Sturmian bounds for H₆⁵⁺ as a piece of the face-centred cubic lattice

Nuclei 1–6, each of charge 1, are fixed at (0,0,0), (0,2,0), (1,0,1), (1,1,0), (1,2,1) and (2,1,1), in units of 2/√2. An electron in ℝ³, at distances r₁, …, r₆ from them, has H = −½Δ − 1/r₁ − … − 1/r₆ in atomic units. We enclose its ground energy E.

Bounds are rounded outwards (lower ones down, upper ones up), and the ratios Mv/v up for E's lower bound and down for its upper one. Gaps and percentages of −E come from the printed bounds.

The point group Cs makes the sites within {1,2} and {3,5} equivalent. The table gives the distances Rᵢⱼ, the potential of the other charges Zⱼ, and ⟨H⟩ (rounded up) in each nucleus's own 1s orbital. Distances, overlaps and matrices are shown rounded, but used unrounded.
site | to 1 | to 2 | to 3 | to 4 | to 5 | to 6 | Σ Zⱼ/Rᵢⱼ | 1s energy
1 | 0 | 2.83 | 2 | 2 | 3.46 | 3.46 | 1.93 | −2.36
3 | 2 | 3.46 | 0 | 2 | 2.83 | 2 | 2.14 | −2.55
4 | 2 | 2 | 2 | 0 | 2 | 2 | 2.50 | −2.86
6 | 3.46 | 3.46 | 2 | 2 | 2 | 0 | 2.08 | −2.49
Site 4 gives E ≤ −2.86, and merging all 6 units of charge gives E ≥ −18.

In the inner product of −½Δ + k²/2, k/rᵢ = Σₙ Pᵢₙ/n, where Pᵢₙ projects on the n² Sturmians of shell n about site i (hydrogen orbitals, all with exponent k). So H ≥ −k²/2 exactly when K = Σ ZᵢPᵢₙ/n is at most k (Birman–Schwinger). Past shell N, replacing 1/n by 1/(N+1) raises K and gives a lower bound on E, while replacing it by 0 gives an upper bound. As Σₙ Pᵢₙ = 1, either leaves a finite matrix.

For N = 1, K ≤ 3 + ½Σ ZᵢPᵢ₁, and that sum's nonzero eigenvalues are those of Mᵢⱼ = S(Rᵢⱼ)Zⱼ, with the overlap S(R) = (1+kR)e^(−kR). For a positive v, the top one lies between the least and greatest (Mv)ᵢ/vᵢ (Collatz–Wielandt). At k = 3.55, S(2) = 0.0067 and the rest are under 0.0005. With v = 1 the greatest ratio is 1.034. So K ≤ 3 + 1.034/2 ≤ 3.55, and E ≥ −6.30125.
For the upper bound, K ≥ Σ ZᵢPᵢ₁. At k = 1.6, S(2) = 0.171, S(2.83) = 0.060 and S(3.46) = 0.026. Here are M, with its columns summed over equivalent sites, and a v:
M | 1,2 | 3,5 | 4 | 6 | v | Mv/v
1 | 1.060 | 0.197 | 0.171 | 0.026 | 8 | 1.616
3 | 0.197 | 1.060 | 0.171 | 0.171 | 10 | 1.611
4 | 0.342 | 0.342 | 1 | 0.171 | 13 | 1.605
6 | 0.051 | 0.342 | 0.171 | 1 | 10 | 1.605
So K reaches 1.605 ≥ 1.6, and E ≤ −1.28.

More shells, with k tuned, give these bounds in interval arithmetic. Only functions invariant under Cs are needed, as the ground state is positive.
N | functions | tail 6/(N+1) | lower | upper | gap/(−E) | time
1 | 4 | 3 | −6.17 | −1.28 | 156% | 20 ms
2 | 18 | 2 | −3.81 | −1.99 | 58% | 20 ms
3 | 48 | 3/2 | −3.27 | −2.62 | 21% | 20 ms
4 | 100 | 6/5 | −3.18 | −2.98 | 6.4% | 20 ms
6 | 294 | 6/7 | −3.144 | −3.113 | 0.99% | 70 ms
8 | 648 | 2/3 | −3.138 | −3.123 | 0.48% | 0.3 s
11 | 1584 | 1/2 | −3.1342 | −3.1285 | 0.18% | 2.3 s
From N = 6 to 11 the gap falls like N^−2.8. The upper bound passes site 4's −2.86 by N = 4. An uncertified Ritz calculation in 294 Gaussians gives −3.1321.

A cut only misprices the weight beyond it. Here, uncertified, are the N = 11 trial state's weights ⟨Pᵢₙ⟩ in percent, the Gaussians' ⟨1/rᵢ⟩ = −∂E/∂Zᵢ, and the same derivative of the N = 2 lower bound.
site | n=1 | 2 | 3 | 4 | 5 | 6 | n>6 | ⟨1/rᵢ⟩ | at N=2
1 | 4.4 | 13.8 | 29.8 | 31.8 | 14.1 | 2.9 | 3.2 | 0.498 | 0.925
3 | 10.7 | 23.1 | 33.6 | 23.4 | 5.7 | 1.3 | 2.2 | 0.621 | 1.06
4 | 36.6 | 37.4 | 19.5 | 4.5 | 0.6 | 0.5 | 0.9 | 0.962 | 1.36
6 | 9.3 | 22.2 | 34.4 | 24.5 | 6.3 | 1.2 | 2.1 | 0.602 | 1.07
So ⟨−½Δ⟩ ≈ −3.132 + 2×0.498 + 2×0.621 + 0.962 + 0.602 ≈ 0.67. Cutting only some sites from 8 shells to 2 drops the lower bound from −3.138 to −3.370 for {1,2} (7.4% of −E), −3.269 for {3,5} (4.2%), −3.205 for {6} (2.1%) and −3.153 for {4} (0.48%).

Taking one nucleus away, with the others fixed, releases its repulsion less the rise in E:
removed | N | new E | repulsion lost | net energy released
1 | 8 | [−2.696, −2.684] | [1.9309, 1.9310] | [1.480, 1.499]
3 | 8 | [−2.617, −2.603] | [2.1422, 2.1423] | [1.611, 1.631]
4 | 10 | [−2.3810, −2.3725] | 2.5 | [1.738, 1.753]
6 | 13 | [−2.6204, −2.6172] | [2.0773, 2.0774] | [1.5603, 1.5693]
Losing nucleus 4 provably releases most among these.